Model of an ion on its second red and first blue sidebands: which of two sectors lies lower

A doublet (σz = ±1, σ₊ = σ₋† = |↑⟩⟨↓|) couples to an untruncated oscillator a. In units of a's quantum,
H = a†a + σz + 0.4(a²σ₊ + a†²σ₋) + (a†σ₊ + aσ₋).
E₁ is the lowest energy among the states that H connects to |0,↓⟩ (no quanta), and E₂ the same for |1,↓⟩. Enclose E₂ − E₁.

Bounds are rounded outwards (lower ones down, upper ones up), and pivots are rounded down. Gaps come from the printed numbers.

First sector. a²σ₊ annihilates |0,↓⟩, and a†σ₊ and a†²σ₋ alternately generate |0,↓⟩, |1,↑⟩, |3,↓⟩, |4,↑⟩, |6,↓⟩, …. In this chain d(n) = ⟨n|H|n⟩ and β(n) = ⟨n−1|H|n⟩², counting sites from 0.
|3j,↓⟩: d(2j) = 3j − 1, β(2j) = 0.16(3j)(3j−1).
|3j+1,↑⟩: d(2j+1) = (3j+1) + 1 = 3j + 2, β(2j+1) = 3j+1.
Thus d = −1, 2, 2, 5, 5, 8, 8, 11, … and β = 0, 1, 0.96, 4, 4.8, 7, 11.52, 10, ….

Second sector. a²σ₊ annihilates |1,↓⟩, and a†σ₊ and a†²σ₋ alternately generate |1,↓⟩, |2,↑⟩, |4,↓⟩, |5,↑⟩, |7,↓⟩, ….
|3j+1,↓⟩: d(2j) = (3j+1) − 1 = 3j, β(2j) = 0.16(3j+1)(3j).
|3j+2,↑⟩: d(2j+1) = (3j+2) + 1 = 3j + 3, β(2j+1) = 3j+2.
Thus d = 0, 3, 3, 6, 6, 9, 9, 12, … and β = 0, 2, 1.92, 5, 6.72, 8, 14.4, 11, ….

In the first sector, ψ = (50, −17, 6, −2) has Σψ² = 2829 and Σdψ² = −2500 + 578 + 72 + 20 = −1830, and the links subtract 2(850√1 + 102√0.96 + 12√4) ≥ 1947.8, so ⟨H⟩ ≤ (−1830 − 1947.8)/2829 ≤ −1.335. For any weight q > 0, a link can lower the energy by at most qψ(n)² + (β/q)ψ(n−1)², by a completed square. So H ≥ diag R, with R(n) = d(n) − q(n) − β(n+1)/q(n+1) and q(0) = 0. In the second sector, q(2j) = 0.625(3j+1) and q(2j+1) = 0.625(3j+2) give, for n ≥ 1,
R(2j) = 3j − 0.625(3j+1) − 1.6 = 1.125j − 2.225,
R(2j+1) = 3j + 3 − 0.625(3j+2) − 0.256(3j+3) = 0.357j + 0.982.
Beyond site 3, R(n) ≥ R(4) = 0.025 ≥ x = −0.676, so there the pivots of H − x, eliminated inwards by p(n) = d(n) − x − β(n+1)/p(n+1), are at least q(n). From q(4) = 4.375, rounding down:
p(3): 6.676 − 6.72/4.375 → 5.14
p(2): 3.676 − 5/5.14 → 2.703
p(1): 3.676 − 1.92/2.703 → 2.965
p(0): 0.676 − 2/2.965 → 0.001
All are positive, so E₂ ≥ −0.676 > −1.335 ≥ E₁.

Conversely, for E₂, ψ = (50, −24, 11, −4) has Σψ² = 3213 and Σdψ² = 1728 + 363 + 96 = 2187, and the links subtract 2(1200√2 + 264√1.92 + 44√5) ≥ 4322.5, so ⟨H⟩ ≤ (2187 − 4322.5)/3213 ≤ −0.664. For E₁, q(2j) = 0.625(3j) and q(2j+1) = 0.625(3j+1) give
R(2j) = 3j − 1 − 0.625(3j) − 1.6 = 1.125j − 2.6,
R(2j+1) = 3j + 2 − 0.625(3j+1) − 0.256(3j+2) = 0.357j + 0.863.
Beyond site 3, R(n) ≥ R(4) = −0.35 ≥ x = −1.339, and from q(4) = 3.75:
p(3): 6.339 − 4.8/3.75 → 5.059
p(2): 3.339 − 4/5.059 → 2.548
p(1): 3.339 − 0.96/2.548 → 2.962
p(0): 0.339 − 1/2.962 → 0.001
Hence 0.659 ≤ E₂ − E₁ ≤ −0.664 + 1.339 = 0.675.

With more digits, and the two gaps' sum relative to the splitting of about 0.665:
last site kept | E₁ | E₂ | both gaps/splitting | decided | time
1 | [−1.48, −1.30] | [−1.10, −0.56] | 1.1 | yes | 6 ms
2 | [−1.356, −1.328] | [−0.714, −0.642] | 0.15 | yes | 6 ms
3 | [−1.3378, −1.3355] | [−0.6748, −0.6652] | 0.018 | yes | 5 ms
4 | [−1.33717, −1.33667] | [−0.6730, −0.6706] | 0.0044 | yes | 6 ms
6 | [−1.3369050, −1.3368963] | [−0.671960, −0.671903] | 9.9e-5 | yes | 9 ms
So 0.664936 ≤ E₂ − E₁ ≤ 0.665002 from the last row, against 1 without the coupling. The last row's upper states have ⟨a†a⟩ ≈ 0.153 and ⟨σz⟩ ≈ −0.796, against ⟨a†a⟩ ≈ 1.35 and ⟨σz⟩ ≈ −0.636 (uncertified).

With the couplings scaled by λ:
λ | E₂ − E₁
0.25 | [0.979, 0.980]
0.5 | [0.916, 0.917]
0.75 | [0.812, 0.813]
1 | [0.664, 0.666]
1.25 | [0.463, 0.464]
1.5 | [0.187, 0.188]
2 | [−0.000000416, −0.000000415]
Both levels are continuous in λ, so they cross between λ = 1.5 and 2.